Casimir bounds for Cr₁₂ as a 12-site fragment of the face-centred cubic lattice

All 12 sites are Cr³⁺ (s = 3/2). H = Σ J Sᵢ·Sⱼ over 17 bonds (model values, cm⁻¹):
J = 20 on 1–2, 2–3, 2–4, 3–4, 3–6, 4–6, 4–8, 5–7, 5–9, 6–7, 6–8, 7–9, 7–10, 9–10, 9–11, 10–11, 11–12
Bound E₀, the lowest of its 1.7×10⁷ energies, by splitting H into solvable pieces.

Bounds are rounded outwards (lower ones down, upper ones up). Gaps, the slack and its shares come from the printed numbers.

If H is a sum of pieces, E₀ is at least the sum of their lowest eigenvalues. S(A) sums the spins on the sites A, so S(A)² = Σ s(s+1) + 2Σ Sᵢ·Sⱼ. Two such spins of sizes a and b, coupled to c (written a ⊗ b → c), have S(A)·S(B) = [c(c+1) − a(a+1) − b(b+1)]/2. Images are under (1 12)(2 11)(3 10)(4 9)(5 8)(6 7).

Minimizing each bond, E₀ ≥ −17×20×(3/2)×(3/2 + 1) = −1275. That would need S₄·S(2,3,6,8) = −4×3.75 = −15, below its minimum −10.5.

A star is a site with some of its neighbours. A linear program shares the couplings among stars:
  10 S₆·S(3,4,7,8) ≥ −10×(3/2)×(6 + 1) = −105; likewise S₇·S(5,6,9,10)
  20 S₄·S(2,3,8) ≥ −20×(3/2)×(9/2 + 1) = −165; likewise S₉·S(5,10,11)
  10 S₆·S(3,4,8) ≥ −10×(3/2)×(9/2 + 1) = −82.5; likewise S₇·S(5,9,10)
  20 S₂·S(1,3) ≥ −20×(3/2)×(3 + 1) = −120; likewise S₁₁·S(10,12)
Pairs in several pieces get their full J: 2×10 = 20 on 3–6, 4–6, 5–7, 6–7 (and pairs equivalent by symmetry). So E₀ ≥ −2×105 − 2×165 − 2×82.5 − 2×120 = −945. No weights do better: ⟨Sᵢ·Sⱼ⟩ = −3.75 on 1–2, 3–6, 4–8, 5–9, 7–10, 11–12; −2.25 on 2–3, 2–4, 3–4, 4–6, 5–7, 6–7, 6–8, 7–9, 9–10, 9–11, 10–11 obeys all such inequalities at this energy. But it makes S(3,4,6)² = 11.25 + 2×(−2×2.25 − 3.75) = −5.25, below its minimum 0.75.

Adding triangles:
  10 S(2,3,4)² ≥ 10×(1/2)×(3/2) = 7.5; likewise S(9,10,11)²
  10 S(4,6,8)² ≥ 10×(1/2)×(3/2) = 7.5; likewise S(5,7,9)²
  10 S₆·S(3,7) ≥ −10×(3/2)×(3 + 1) = −60; likewise S₇·S(6,10)
  20 S₁·S₂ ≥ −20×(3/2)×(3/2 + 1) = −75; likewise S₁₁·S₁₂
  10 S₃·S₆ ≥ −10×(3/2)×(3/2 + 1) = −37.5; likewise S₇·S₁₀
Pairs in several pieces get their full J: 2×10 = 20 on 3–6, 6–7 (and pairs equivalent by symmetry). Subtract the squares' s(s+1) terms, 120×3.75 = 450. So E₀ ≥ 2×7.5 + 2×7.5 − 2×60 − 2×75 − 2×37.5 − 450 = −765. Bicliques such as S(2,6)·S(3,4) gain nothing.

S(A)², S(B)² and S(A)·S(B) commute, so mixed pieces are solvable too, bonded or not:
  20 S₂·S(1,3,4) + 4 S(1,3,4)² is least at 3/2 ⊗ 7/2 → 2: 20×(−6.75) + 4×15.75 = −72 [2 images]
  12 S(3,8)·S(4,6) + 8 S(4,6)² is least at 3 ⊗ 3 → 0: 12×(−12) + 8×12 = −48 [2 images]
  8 S₅·S(7,9) + 2 S(7,9)² is least at 3/2 ⊗ 3 → 3/2: 8×(−6) + 2×12 = −24 [2 images]
  8 S₆·S(3,7) ≥ −8×(3/2)×(3 + 1) = −48; likewise S₇·S(6,10)
  −8 S₁·S₃ ≥ −8×(3/2)×(3/2) = −18; likewise S₁₀·S₁₂
  −8 S₁·S₄ ≥ −8×(3/2)×(3/2) = −18; likewise S₉·S₁₂
  4 S₆·S₇ ≥ −4×(3/2)×(3/2 + 1) = −15
Pairs in several pieces get their full J: 8 − 8 = 0 on 1–3, 1–4; 12 + 8 = 20 on 3–4, 3–6, 4–8, 5–7; 16 + 4 = 20 on 4–6; 2×8 + 4 = 20 on 6–7 (and pairs equivalent by symmetry). Subtract the squares' s(s+1) terms, 64×3.75 = 240. So E₀ ≥ −2×72 − 2×48 − 2×24 − 2×48 − 2×18 − 2×18 − 15 − 240 = −711.

Any state's mean energy bounds E₀ from above. A collinear state with 2, 3, 7, 8, 11 down frustrates 2–3, 4–6, 5–9, 9–10 and gives −13×45 + 4×45 = −405. In a coupled state Sᵢ acts as gᵢS(A) (projection theorem), with g = 1 at first. Joining A to B adds the energy K times the product S(A)·S(B), where K = Σ J gᵢgⱼ over the bonds between them:
  Align S(3,8) to 3: g = 1/2.
  Align S(5,10) to 3: g = 1/2.
  S₁₁ with S₁₂, 3/2 ⊗ 3/2 → 0: product (0 − 3.75 − 3.75)/2 = −3.75, K = 20, energy −75.
  S(5,10) with S₉, 3 ⊗ 3/2 → 3/2: product (3.75 − 12 − 3.75)/2 = −6, K = 2×20×(1/2) = 20, energy −120; g scales by (12 − 6)/3.75 = 8/5 and −3/5.
  S(5,9,10) with S₆, 3/2 ⊗ 3/2 → 3: product (12 − 3.75 − 3.75)/2 = 2.25, K = 0, energy 0; g scales by 1/2 and 1/2.
  S(5,6,9,10) with S₇, 3 ⊗ 3/2 → 3/2: product (3.75 − 12 − 3.75)/2 = −6, K = 2×20×(2/5) + 20×(1/2) + 20×(−3/10) = 20, energy −120; g scales by (12 − 6)/3.75 = 8/5 and −3/5.
  S(3,8) with S(5,6,7,9,10), 3 ⊗ 3/2 → 3/2: product (3.75 − 12 − 3.75)/2 = −6, K = 2×20×(1/2)×(4/5) = 16, energy −96; g scales by (12 − 6)/3.75 = 8/5 and −3/5.
  S(3,5…10) with S₄, 3/2 ⊗ 3/2 → 1: product (2 − 3.75 − 3.75)/2 = −2.75, K = 2×20×(4/5) + 20×(−12/25) = 22.4, energy −61.6; g scales by 1/2 and 1/2.
  S₁ with S(3…10), 3/2 ⊗ 1 → 5/2: product (8.75 − 3.75 − 2)/2 = 1.5, K = 0, energy 0; g scales by (3.75 + 1.5)/8.75 = 3/5 and 2/5.
  S(1,3…10) with S₂, 5/2 ⊗ 3/2 → 1: product (2 − 8.75 − 3.75)/2 = −5.25, K = 20×(3/5) + 20×(4/25) + 20×(1/5) = 19.2, energy −100.8.
So E₀ ≤ −75 − 2×120 − 96 − 61.6 − 100.8 = −573.4, with S = 1 carried by S(1…10).

method | certified E₀ | relative gap to −623.90
17 bonds | ≥ −1275.00 | 104%
+ 62 stars | ≥ −945.00 | 51%
+ 6 triangles | ≥ −765.00 | 23%
+ 4 bicliques | ≥ −765.00 | 23%
13 pieces as above | ≥ −711.00 | 14%
best mixed pieces found on pairs, ≤ 6 connected sites, stars or bicliques (0.3 s) | ≥ −695.36 | 11%
SDP, ⟨O†O⟩ ≥ 0 for O linear in the spins (36 moments, <0.1 s) | ≥ −804.68 | 29%
SDP, O quadratic (1167 moments, 1 s) | ≥ −632.28 | 1.3%
collinear | ≤ −405.00 | 35%
coupled | ≤ −573.40 | 8.1%
matrix-product state (80 multiplets kept, S = 0, 0.9 s) | ≤ −623.90 | 0

Uncertified ⟨Sᵢ·Sⱼ⟩, averaged over images, in the matrix-product state (coupled state in brackets): −3.11 (−3.45) on 1–2, −1.69 (−0.42) on 2–3, −1.66 (−0.53) on 2–4, −0.78 (−2.60) on 3–4, −2.73 (−2.40) on 3–6, −0.03 (1.56) on 4–6, −2.43 (−2.60) on 4–8, −1.95 (−2.40) on 5–7, −2.43 (−3.00) on 6–7. The last split's slack, −623.9 + 711 = 87.1, divides among its pieces by how far their means in that state (from unrounded correlations) exceed their minima:
piece | mean | minimum | share with images
12 S(3,8)·S(4,6) + 8 S(4,6)² | −35.1 | −48 | 30%
−8 S₁·S₄ | −9.8 | −18 | 19%
8 S₆·S(3,7) | −41.3 | −48 | 15%
−8 S₁·S₃ | −11.7 | −18 | 14%
8 S₅·S(7,9) + 2 S(7,9)² | −20.1 | −24 | 9%
20 S₂·S(1,3,4) + 4 S(1,3,4)² | −69.1 | −72 | 7%
4 S₆·S₇ | −9.7 | −15 | 6%